Charge transfer with four strictly correlated electrons on 9 sites of a honeycomb lattice

A finite lattice model has four electrons, at most one per site. Along two unit vectors at 60°, the sites are A (3,0), B (4,0), C (1,1), D (2,1), E (4,1), F (0,2), G (2,2), H (3,2), J (1,3):

      A B
   C D   E
  F   G H
     J

The screened pair energy 200 exp(−r/5)/r is rounded to w = 164, 82, 67, 45, 37, 29, 27 at squared distances r² = 1, 3, 4, 7, 9, 12, 13. For 0 ≤ x ≤ 0.9 the mean occupations are ρ = A 0.5, B 0.3, C 0.4, D 1 − x, E 0.1 + x, F 0.1, G 0.9, H 0.4, J 0.3. A plan is a mixture of configurations (lists of occupied sites) with these means, and V(x) is the least mean repulsion of any plan.

The pair energies are
    B  C   D   E   F   G   H   J
A 164 82 164  82  45  82  67  45
B     45  82 164  29  67  82  37
C        164  37 164  82  45  67
D             67  82 164  82  82
E                 27  82 164  45
F                     67  37  82
G                        164 164
H                             82

Lower bounds. For a potential u on the sites, let c be the least of repulsion minus summed u over the 126 configurations. Averaging over a plan gives V(x) ≥ c + Σ u_i ρ_i(x), a line of slope u_E − u_D. Each u below is optimal at the stated x, and a configuration that attains c is in brackets.
1. At x = 0, u = (135, 30, 113, 314, 22, 0, 306, 127, 105) has c = 522 − 681 = −159 (ACGH) and Σuρ = 795.6 − 292x, so V ≥ 636.6 − 292x.
2. At x = 0.9, u = (129, 159, 62, 211, 248, 0, 316, 256, 115) has c = 447 − 755 = −308 (ACEG) and Σuρ = 794.1 + 37x, so V ≥ 486.1 + 37x.
3. Lines 1 and 2 cross at x ≈ 0.46, where u = (152, 77, 62, 256, 85, 0, 309, 160, 115) has c = 447 − 608 = −161 (ACEG) and Σuρ = 765 − 171x, so V ≥ 604 − 171x.
4. Lines 1 and 3 cross at x ≈ 0.27, where u = (152, 77, 107, 301, 75, 0, 299, 150, 105) has c = 447 − 633 = −186 (ACEG) and Σuρ = 811 − 226x, so V ≥ 625 − 226x.
5. Lines 2 and 3 cross at x ≈ 0.57, where u = (114, 77, 62, 218, 152, 0, 309, 227, 115) has c = 447 − 637 = −190 (ACEG) and Σuρ = 741.5 − 66x, so V ≥ 551.5 − 66x.
6. Lines 1 and 4 cross at x ≈ 0.18, where u = (158, 53, 113, 314, 45, 0, 306, 127, 105) has c = 522 − 704 = −182 (ACGH) and Σuρ = 816.3 − 269x, so V ≥ 634.3 − 269x.
7. Lines 3 and 4 cross at x ≈ 0.38, where u = (152, 77, 107, 301, 85, 0, 309, 160, 115) has c = 447 − 653 = −206 (ACEG) and Σuρ = 828 − 216x, so V ≥ 622 − 216x.
8. Lines 2 and 5 cross at x ≈ 0.63, where u = (114, 137, 62, 218, 219, 0, 316, 234, 115) has c = 447 − 711 = −264 (ACEG) and Σuρ = 775.3 + x, so V ≥ 511.3 + x.
9. Lines 4 and 6 cross at x ≈ 0.22, where u = (152, 70, 107, 308, 68, 0, 306, 150, 105) has c = 522 − 715 = −193 (ACGH) and Σuρ = 821.5 − 240x, so V ≥ 628.5 − 240x.

Upper bounds. At both ends, and wherever the highest line changes, a plan attains it:
x = 0: 0.2 ADGH + 0.2 ADGJ + 0.2 BCDG + 0.1 ADHJ + 0.1 BDFG + 0.1 CDEG + 0.1 CDGH costs 0.2·723 + 0.2·701 + 0.2·604 + 0.1·522 + 0.1·491 + 0.1·596 + 0.1·701 = 636.6.
Lines 1 and 6, x = 2.3/23 = 0.1: 0.2 ADGH + 0.2 CDEG + 0.1 ACGH + 0.1 ADGJ + 0.1 ADHJ + 0.1 BCDG + 0.1 BDFG + 0.1 BDGJ costs 0.2·723 + 0.2·596 + 0.1·522 + 0.1·701 + 0.1·522 + 0.1·604 + 0.1·491 + 0.1·596 = 607.4.
Lines 6 and 9, x = 5.8/29 = 0.2: 0.2 ACGH + 0.2 BDGJ + 0.2 CDEG + 0.1 ADEG + 0.1 ADGH + 0.1 ADHJ + 0.1 BDFG costs 0.2·522 + 0.2·596 + 0.2·596 + 0.1·641 + 0.1·723 + 0.1·522 + 0.1·491 = 580.5.
Lines 9 and 4, x = 3.5/14 = 0.25: 0.25 ACGH + 0.2 BDGJ + 0.15 ADEG + 0.15 CDEG + 0.1 ADHJ + 0.05 BDFG + 0.05 BDGH + 0.05 DEFG costs 0.25·522 + 0.2·596 + 0.15·641 + 0.15·596 + 0.1·522 + 0.05·491 + 0.05·641 + 0.05·489 = 568.5.
Lines 4 and 7, x = 3/10 = 0.3: 0.3 ACGH + 0.2 ADEG + 0.2 BDGJ + 0.1 BDHJ + 0.1 CDEG + 0.1 DEFG costs 0.3·522 + 0.2·641 + 0.2·596 + 0.1·447 + 0.1·596 + 0.1·489 = 557.2.
Lines 7 and 3, x = 18/45 = 0.4: 0.2 ACEG + 0.2 ACGH + 0.1 ADEG + 0.1 BDGH + 0.1 BDGJ + 0.1 BDHJ + 0.1 DEFG + 0.1 DEGJ costs 0.2·447 + 0.2·522 + 0.1·641 + 0.1·641 + 0.1·596 + 0.1·447 + 0.1·489 + 0.1·604 = 535.6.
Lines 3 and 5, x = 52.5/105 = 0.5: 0.3 ACEG + 0.2 BDGH + 0.2 DEGJ + 0.1 ACGH + 0.1 AEFG + 0.1 BDHJ costs 0.3·447 + 0.2·641 + 0.2·604 + 0.1·522 + 0.1·385 + 0.1·447 = 518.5.
Lines 5 and 8, x = 40.2/67 = 0.6: 0.3 ACEG + 0.2 BDGH + 0.1 AEFG + 0.1 AEGJ + 0.1 BCGH + 0.1 DEGJ + 0.1 DEHJ costs 0.3·447 + 0.2·641 + 0.1·385 + 0.1·500 + 0.1·485 + 0.1·604 + 0.1·522 = 511.9.
Lines 8 and 2, x = 25.2/36 = 0.7: 0.2 ACEG + 0.2 AEGJ + 0.2 BCGH + 0.1 AEFG + 0.1 BDEG + 0.1 DEGH + 0.1 DEHJ costs 0.2·447 + 0.2·500 + 0.2·485 + 0.1·385 + 0.1·626 + 0.1·723 + 0.1·522 = 512.
x = 0.9: 0.3 BCEG + 0.2 AEGH + 0.2 AEGJ + 0.1 AEFG + 0.1 CEGH + 0.1 DEHJ costs 0.3·477 + 0.2·641 + 0.2·500 + 0.1·385 + 0.1·574 + 0.1·522 = 519.4.
Mixing neighbouring plans attains it in between, so V is exact throughout. Its greatest sag below its end-to-end chord is 52.99, and relative to that the largest gap was 43% with 2 lines, 13% with 3 or 4, 4.4% with 5 to 7 and 0.89% with 8.

At a kink two potentials are optimal, so their difference stops a combination of counts n from fluctuating:
x | slope | in every optimal plan
0.1 | −292 → −269 | n(ABE) = 1
0.2 | −269 → −240 | 29n(EH) + 23n(B) + 6n(FGJ) = 35, and also n(BEH) = 1
0.25 | −240 → −226 | n(BE) − n(DG) = −1
0.3 | −226 → −216 | n(EGHJ) = 2
0.4 | −216 → −171 | n(CD) = 1
0.5 | −171 → −66 | 67n(EH) − 38n(AD) = 29
0.6 | −66 → 1 | 67n(E) + 60n(B) + 7n(GH) = 74, and also n(BE) = 1
0.7 | 1 → 37 | 29n(E) + 22n(BH) + 15n(A) − 7n(D) = 44, and also n(ABEH) = 2
For any bias b between −171 and −66, V(x) − bx is least at x = 0.5.